13 neutrons in the 0j15/2 shell with a schematic force: bounds on the lowest I = 11/2 level

13 neutrons occupy one j = 15/2 orbit, a finite basis of 16 states. In MeV,
H = 2 n₀ − 2 n₂ − 2 n₄ + 2 n₆ − 2 n₈ + 2 n₁₂ + n₁₄,
where n_J counts the pairs of angular momentum J = 0, 2, …, 14. Bound E, the lowest of the two levels with total spin I = 11/2.

Bounds are rounded outwards (lower ones down, upper ones up). Gaps and percentages come from the printed numbers.

⟨H⟩ depends only on the mean n_J ≥ 0, so minimizing it under any conditions that every state obeys bounds E from below. There are 13·12/2 = 78 pairs, so E ≥ 78·(−2) = −156. Written as a sum over pairs, I² fixes X = 6 n₂ + 20 n₄ + 42 n₆ + 72 n₈ + 110 n₁₀ + 156 n₁₂ + 210 n₁₄ at I(I + 1) + 13·11·j(j + 1) = 143/4 + 36465/4 = 9152. These sum rules give −79.14, at n₈ ≈ 52.38 and n₁₄ ≈ 25.62.

The square of the rank-k multipole operator (k = 2, …, 15) can't be negative. Recoupled into pairs, it is G_k = 13 + 2 Σ R_k(J) n_J ≥ 0, with R_k(J) = −16{15/2 15/2 J; 15/2 15/2 k} (a 6j symbol). The three holes form pairs too. In a channel of w = 2J + 1 states, reordering the operators counts h_J = n_J + w(1 − 2·13/16) ≥ 0 of them, so n₀ ≥ 5/8, n₂ ≥ 25/8, n₄ ≥ 45/8, n₆ ≥ 65/8, n₈ ≥ 85/8, n₁₀ ≥ 105/8, n₁₂ ≥ 125/8 and n₁₄ ≥ 145/8. With v particles unpaired (the seniority), the quasi-spin Casimir gives n₀ = (13 − v)(5 − v)/32. Only v = 3 occurs here, so n₀ = 5/8.

Of these 23 inequalities the minimum violates twelve. Each step imposes the violated one that raises the bound most. Only the closest runners-up are named, and bounds come from the unrounded minima.
1. G₅ = 13 − (25194 n₀ + 9386 n₂ − 8758 n₄ − 7462 n₆ + 6738 n₈ + 4914 n₁₀ − 9438 n₁₂ + 11154 n₁₄)/12597 is −37.7 there. Imposing G₅ ≥ 0 gives E ≥ −40.32, at n₄ ≈ 34.34, n₈ ≈ 5.10 and n₁₄ ≈ 38.56. In its place, n₆ ≥ 65/8 would give −41.34, n₁₂ ≥ 125/8 would give −45.17 and G₄ (which was −27) would give −51.47.
2. Imposing n₆ ≥ 65/8 gives E ≥ −11.31, at n₄ ≈ 26.56, n₆ = 65/8, n₈ ≈ 5.92 and n₁₄ ≈ 37.40. In its place, G₄ (which was −32) would give −22.96, G₁₁ (which was −14) would give −26.04 and n₁₀ ≥ 105/8 would give −27.99.
3. G₄ = 13 + (529074 n₀ + 297882 n₂ − 57214 n₄ − 233478 n₆ − 82278 n₈ + 179010 n₁₀ + 85722 n₁₂ − 248430 n₁₄)/264537 is −36.9 there. Imposing G₄ ≥ 0 gives E ≥ 11.98, at n₆ = 65/8, n₈ ≈ 26.04, n₁₀ ≈ 13.34, n₁₂ ≈ 17.33 and n₁₄ ≈ 13.17. In its place, n₁₀ ≥ 105/8 would give 0.83.
4. Imposing n₀ ≥ 5/8 gives E ≥ 15.36, at n₀ = 5/8, n₆ = 65/8, n₈ ≈ 26.11, n₁₀ ≈ 11.39, n₁₂ ≈ 18.33 and n₁₄ ≈ 13.42. In its place, G₂ (which was −20) would give 14.73.
5. Imposing n₂ ≥ 25/8 gives E ≥ 17.96, at n₀ = 5/8, n₂ = 25/8, n₆ = 65/8, n₈ ≈ 24.07, n₁₀ ≈ 7.02, n₁₂ ≈ 19.82 and n₁₄ ≈ 15.21. In its place, G₂ (which was −18) would give 17.78.
6. Imposing n₁₀ ≥ 105/8 gives E ≥ 19.81, at n₀ = 5/8, n₂ = 25/8, n₄ ≈ 6.85, n₆ = 65/8, n₈ ≈ 12.57, n₁₀ = 105/8, n₁₂ ≈ 13.81 and n₁₄ ≈ 19.77. In its place, n₄ ≥ 45/8 would give 19.48.
7. Imposing n₁₂ ≥ 125/8 gives E ≥ 20.95, at n₀ = 5/8, n₂ = 25/8, n₄ ≈ 4.38, n₆ = 65/8, n₈ ≈ 15.26, n₁₀ = 105/8, n₁₂ = 125/8 and n₁₄ ≈ 17.74.
8. Imposing n₄ ≥ 45/8 gives E ≥ 22.36, at n₀ = 5/8, n₂ = 25/8, n₄ = 45/8, n₆ = 65/8, n₈ ≈ 13.55, n₁₀ = 105/8, n₁₂ = 125/8 and n₁₄ ≈ 18.20. In its place, n₁₄ ≥ 145/8 would give 22.12.
Now all 23 hold, and G₅ and G₄ are no longer tight. The linear program's multipliers give a certificate, in which no term after the first is negative in this sector. Using Σ n_J = 78,
H = 4115/184 + (107/23) h₆ + (128/23) h₀ + (33/23) h₂ + (27/23) h₁₀ + (50/23) h₁₂ + (26/23) h₄ + (1/46) (X − 9152) ≥ 4115/184.
Leaving out one group at a time, the linear program falls to 9.78 without the hole pairs, and can spare seniority, the even-rank G_k or the odd-rank G_k.

Trial states in this sector bound E from above. One of greatest G₂, with n_J ≈ 0.63, 3.91, 5.64, 8.85, 11.01, 13.25, 16.58, 18.13, gives E ≤ 29.13. The best I = 11/2 vector in 23 determinants (30 ms), with n_J ≈ 0.63, 3.93, 5.79, 8.13, 11.00, 14.54, 15.86, 18.13, gives E ≤ 25.91. The best vector's excess of 3.55 MeV over 22.36 comes from the certificate's terms (multiplier times value in the unrounded state), led by (27/23)·1.41 for h₁₀ (47%), (33/23)·0.810 for h₂ (33%), (50/23)·0.233 for h₁₂ (14%) and (26/23)·0.166 for h₄ (5%).

For O of the form a†a†a† (T1) or a†a†a (T2), the three-body terms of O†O + OO† ≥ 0 cancel, which leaves 40 matrix conditions on the n_J, of size ≤ 8. Step 8 violates four, above all T2 at rank 9/2. With all 40, a minimum (uncertified) has n_J ≈ 0.63, 3.13, 5.83, 8.13, 13.26, 13.13, 15.63, 18.28.
conditions | E ≥ | gap | time
sum rules | −79.14 | 3145% | <1 ms
linear program | 22.36 | 106% | 3 ms
+ T1 | 22.36 | 106% | 20 ms
+ T2 | 22.59 | 99% | 60 ms
Gaps to the upper bound are shares of the 3.34 MeV of binding below 29.25, the mean energy of all states. So 22.59 ≤ E ≤ 25.91 MeV, with the lower bound from the T2 row, whose own certificate isn't printed.

Nearby spins have these numbers of levels, two lower bounds and upper bound.
I | levels | linear program | + T1, T2 | E ≤
3/2 | 1 | 22.12 | 22.31 | 24.93
5/2 | 1 | 22.12 | 22.33 | 31.10
7/2 | 1 | 22.12 | 22.38 | 24.97
9/2 | 2 | 22.12 | 22.47 | 24.13
11/2 | 2 | 22.36 | 22.59 | 25.91
13/2 | 2 | 22.64 | 22.79 | 25.37
15/2 | 3 | 22.97 | 23.09 | 25.37
17/2 | 2 | 23.34 | 23.45 | 26.14
The ground state lies at or below 24.13. Run on all 18 possible spins, listed or not, the linear program leaves I ≤ 19/2 for it, the least bound among the rest being 24.21 at I = 21/2. Adding T1 and T2 excludes no more.